Certifying the spin gap of a seven-site cluster with 10 bonds in the attractive Hubbard model

The seven sites have one orbital each, and the 10 bonds are 1–2–3–4–5–6, 1–5, 1–6, 1–7, 3–7 and 4–6. The Hamiltonian is H = −t Σ hᵢⱼ + Σ εᵢnᵢ + U Σ nᵢ↑nᵢ↓, where hᵢⱼ = Σσ (c†ᵢσ cⱼσ + h.c.) hops along a bond. Here t = 1 and U = −2, so energies are in units of t. The site energy εᵢ is −3 on sites 2 and 7, and 0 elsewhere.

For five electrons in this finite lattice model, E(S) is the lowest energy with total spin S. Which spin lies lowest, and by how much?

Bounds are rounded outwards (lower ones down, upper ones up). Gaps and percentages come from the rounded numbers.

The one-electron levels are −4.159, −3, −2.280, −0.698, 1, 1.356 and 1.782, so five free electrons leave an open shell, with one in the orbital at −2.280. Site by site, the frontier orbital is (0.24, −0.27, −0.04, 0.46, 0.54, 0.54, −0.27) at −2.280.

S | multiplets | free electrons | E(S) ≤ (numerical eigenvector)
1/2 | 490 | −16.60 | −20.018
3/2 | 224 | −14.30 | −15.966
5/2 | 21 | −9.14 | −9.137

The trial states suggest Δ = E(3/2) − E(1/2) ≈ 4.052, but a positive lower bound on Δ needs a lower bound on E(3/2) above −20.018. We minimize ⟨H⟩ over moments for which ⟨A†B⟩ is a positive semidefinite matrix, and verify the dual solution in interval arithmetic. The sector enters as ⟨A†Z⟩ = 0 for Z = Σnᵢ − 5 and the total Sᶻ − S and S⁺, which annihilate a multiplet's top state. Moments are averaged over the four permutations of the sites that preserve H. Rung 0 draws A and B from 1, cᵢσ, nᵢ, nᵢ↑nᵢ↓, cᵢ↑cᵢ↓ and the spins Sᵢ, and each later rung adds a family, all together with adjoints, spin-rotated images and i ↔ j.

rung | added | moments | seconds | E(1/2) ≥ | E(3/2) ≥ | Δ ≥ | Δ ≤
0 | – | 165 and 165 | 0.1 | −20.599 | −16.298 | 3.720 | 4.633
1 | nᵢ↓cᵢ↑ on the 7 sites | 233 and 233 | 0.1 | −20.032 | −16.000 | 4.018 | 4.066
2 | c†ⱼ↓cᵢ↑cᵢ↓ on the 10 bonds | 517 and 517 | 0.4 | −20.027 | −15.991 | 4.027 | 4.061

Rung 0 is the first to prove Δ > 0, and the last bracket is 0.84% as wide as the expected gap. For the other spins, a certified diagonalization gives E(5/2) ≥ −9.138. So the ground state is a doublet, and these bounds put every other spin at least 4.027 higher. Here the sectors are small enough for verified Cholesky factorizations of H − E. With the numerical eigenvectors they give −20.0184 ≤ E(1/2) ≤ −20.0183 and −15.9666 ≤ E(3/2) ≤ −15.9665, so 4.0517 ≤ Δ ≤ 4.0519. The differences of each rung's two lower bounds, 4.032 and 4.036 from rung 1 on, are only estimates. At rung 2, a rotation-invariant mixture with only ⟨S²⟩ ≥ 15/4 has 270 moments and gives E(3/2) ≥ −20.483, a loss of 4.492. Keeping Sᶻ = 3/2 but dropping the condition on S⁺ gives −15.991, with no loss at these digits.

Some uncertified moments at rung 2, beside the symmetry-averaged trial states', are:

moment | S = 1/2, optimum | S = 1/2, trial | S = 3/2, optimum | S = 3/2, trial
⟨Sᶻ₁⟩ | 0.052 | 0.052 | 0.180 | 0.180
⟨Sᶻ₂⟩ | 0.018 | 0.017 | 0.270 | 0.269
⟨Sᶻ₃⟩ | 0.004 | 0.003 | 0.215 | 0.215
⟨Sᶻ₄⟩ | 0.109 | 0.110 | 0.248 | 0.249
⟨Sᶻ₅⟩ | 0.149 | 0.150 | 0.158 | 0.158
⟨h₁₂⟩ | 0.599 | 0.597 | 0.700 | 0.702
⟨h₁₅⟩ | 0.461 | 0.457 | 0.565 | 0.568
⟨h₂₃⟩ | 0.633 | 0.631 | 0.664 | 0.665
⟨h₃₄⟩ | 0.137 | 0.133 | 0.814 | 0.822
⟨h₄₅⟩ | 0.545 | 0.545 | 0.442 | 0.437
⟨h₅₆⟩ | 0.635 | 0.634 | 0.675 | 0.674
electrons per orbital at −4.159 | 1.958 | 1.958 | 1.966 | 1.975
electrons per orbital at −3.000 | 1.999 | 1.999 | 1.014 | 1.000
electrons per orbital at −2.280 | 1.018 | 1.020 | 1.013 | 1.015
electrons per orbital at −0.698 | 0.006 | 0.003 | 0.987 | 0.998
electrons per orbital at 1.000 | 0.0001 | 0.0003 | 0.0005 | 0.0003

For other values of U the first rungs give these lower bounds on Δ.

U | E(1/2) ≤ | E(3/2) ≤ | difference | rung 1 | rung 2
−8 | −31.354 | −21.581 | 9.773 | 9.578 | 9.616
1 | −15.055 | −13.562 | 1.493 | 1.478 | 1.483
2 | −13.974 | −12.933 | 1.041 | 0.973 | 1.000
4 | −12.634 | −12.064 | 0.570 | 0.313 | 0.417
8 | −11.452 | −11.308 | 0.144 | −0.362 | −0.175
16 | −10.797 | −10.805 | −0.008 | −0.614 | −0.460